Replacing an exponential by a rational function for a Yukawa well in five dimensions

(a) A particle in five dimensions has H = −∇² + V with V = −1/r − 36e^(−r)/r (ħ²/2m = 1). E₀ is its lowest energy with angular momentum ℓ = 1. Enclose E₀ using only rational arithmetic for the lower bound.
(b) As in (a), with V = −2/r − 36e^(−r)/r.
(c) As in (a), with V = −4/r − 36e^(−r)/r.

Bounds are rounded outwards (lower ones down, upper ones up). Gaps and percentages come from the rounded numbers as printed.

(a) Writing ψ = rYf(r), with Y a spherical harmonic, makes f a radial function in 7 dimensions, with ∇²f = f″ + 6f′/r and weight r⁶.

For real W(r), integrating ‖f′ + Wf‖² by parts gives H = A†A + U, with A = d/dr + W and U = V + div W − W², where div W = W′ + 6W/r (it is enough to treat f that vanish near r = 0). As A†A ≥ 0, E₀ ≥ inf U, and a number lies under U if the difference can be written with no negative term. Cutting the series of e^r makes the well deeper, so V may be replaced by a rational function under it.

With V ≥ −1/r − 36/(r + r²) and W = (7r + 13)/(2(r + 1)),
  div W − W² = −(49r³ + 98r² − 59r − 156)/(4r(r + 1)²)
  r(r + 1)²(U + 125/8) = 27r³/8 + 23r²/4 − 61r/8 + 2 = (r − 1/2)²(27r/8 + 437/64) + (147/64)(r − 5/14)² ≥ 0
so E₀ ≥ −125/8 > −15.63.

With V ≥ −1/r − 36/(r + r² + r³/2) and W = 10(r + 2)/(3(r + 1)),
  div W − W² = −10(10r³ + 22r² − 11r − 36)/(9r(r + 1)²)
  r(r + 1)²(r² + 2r + 2)(U + 145/12) = 35r⁵/36 + 2r⁴/3 + 781r³/36 + 163r²/18 − 385r/18 + 6 = r(r − 1/3)²(35r²/36 + 71r/54 + 1213/54) + (5804/243)(r − 1/2)² + 7/243 ≥ 0
so E₀ ≥ −145/12 > −12.09.

Upper bound. With the true V, f = e^(−ar) has ⟨H⟩ = a² − a/3 − 12a(2a/(2a + 1))⁶, least near a = 5.51. For a = 11/2, E₀ ≤ 121/4 − 11/6 − 66(11/12)⁶ < −10.74.

So −12.09 ≤ E₀ ≤ −10.74, a gap of 4.5% of the kinetic energy (30.2). Numerically (uncertified) E₀ ≈ −10.784. On the same scale the lower bounds −15.63 and −12.09 miss it by 16% and 4.3%, and the upper by 0.15%.

(b) With V ≥ −2/r − 36/(r + r²) and W = (8r + 13)/(2(r + 1)),
  div W − W² = −(64r³ + 112r² − 73r − 156)/(4r(r + 1)²)
  r(r + 1)²(U + 52/3) = 4r³/3 + 14r²/3 − 53r/12 + 1 = (4/3)r(r − 1/2)² + 6(r − 19/48)² + 23/384 ≥ 0
so E₀ ≥ −52/3 > −17.334.

With V ≥ −2/r − 36/(r + r² + r³/2) and W = (22r + 41)/(6(r + 1)),
  div W − W² = −(484r³ + 1012r² − 473r − 1476)/(36r(r + 1)²)
  r(r + 1)²(r² + 2r + 2)(U + 69/5) = 16r⁵/45 − 9r⁴/5 + 3353r³/180 + 707r²/90 − 1811r/90 + 6 = (r − 1/2)²[(16/45)r(r − 57/16)² + 7919r/720 + 24] + 49r⁴/45 + 89r³/180 ≥ 0
so E₀ ≥ −69/5 = −13.8.

Upper bound. With the true V, f = e^(−ar) has ⟨H⟩ = a² − 2a/3 − 12a(2a/(2a + 1))⁶, least near a = 5.71. For a = 17/3, E₀ ≤ 289/9 − 34/9 − 68(34/37)⁶ < −12.608.

So −13.800 ≤ E₀ ≤ −12.608, a gap of 3.7% of the kinetic energy (32.5). Numerically (uncertified) E₀ ≈ −12.6498. On the same scale the lower bounds −17.334 and −13.800 miss it by 14% and 3.5%, and the upper by 0.13%.

(c) With V ≥ −4/r − 36/(r + r²) and W = (4r + 7)/(r + 1),
  div W − W² = −2(8r³ + 16r² − 7r − 21)/(r(r + 1)²)
  r(r + 1)²(U + 43/2) = 11r³/2 + 7r² − 17r/2 + 2 = (11/2)r(r − 1/2)² + (25/2)(r − 2/5)² + r/8 ≥ 0
so E₀ ≥ −43/2 = −21.5.

With V ≥ −4/r − 36/(r + r² + r³/2) and W = 7(3r + 5)/(5(r + 1)),
  div W − W² = −7(63r³ + 120r² − 55r − 150)/(25r(r + 1)²)
  r(r + 1)²(r² + 2r + 2)(U + 177/10) = 3r⁵/50 − 52r⁴/25 + 1041r³/50 + 59r²/5 − 89r/5 + 4 = r(r − 1/3)²[(3/50)(r − 17)² + 317/150] + (5624/225)(r − 2/5)² + 118r/3375 + 4/5625 ≥ 0
so E₀ ≥ −177/10 = −17.7.

Upper bound. With the true V, f = e^(−ar) has ⟨H⟩ = a² − 4a/3 − 12a(2a/(2a + 1))⁶, least near a = 6.11. For a = 6, E₀ ≤ 36 − 8 − 72(12/13)⁶ < −16.54.

So −17.70 ≤ E₀ ≤ −16.54, a gap of 3.1% of the kinetic energy (37.2). Numerically (uncertified) E₀ ≈ −16.583. On the same scale the lower bounds −21.50 and −17.70 miss it by 13% and 3.0%, and the upper by 0.12%.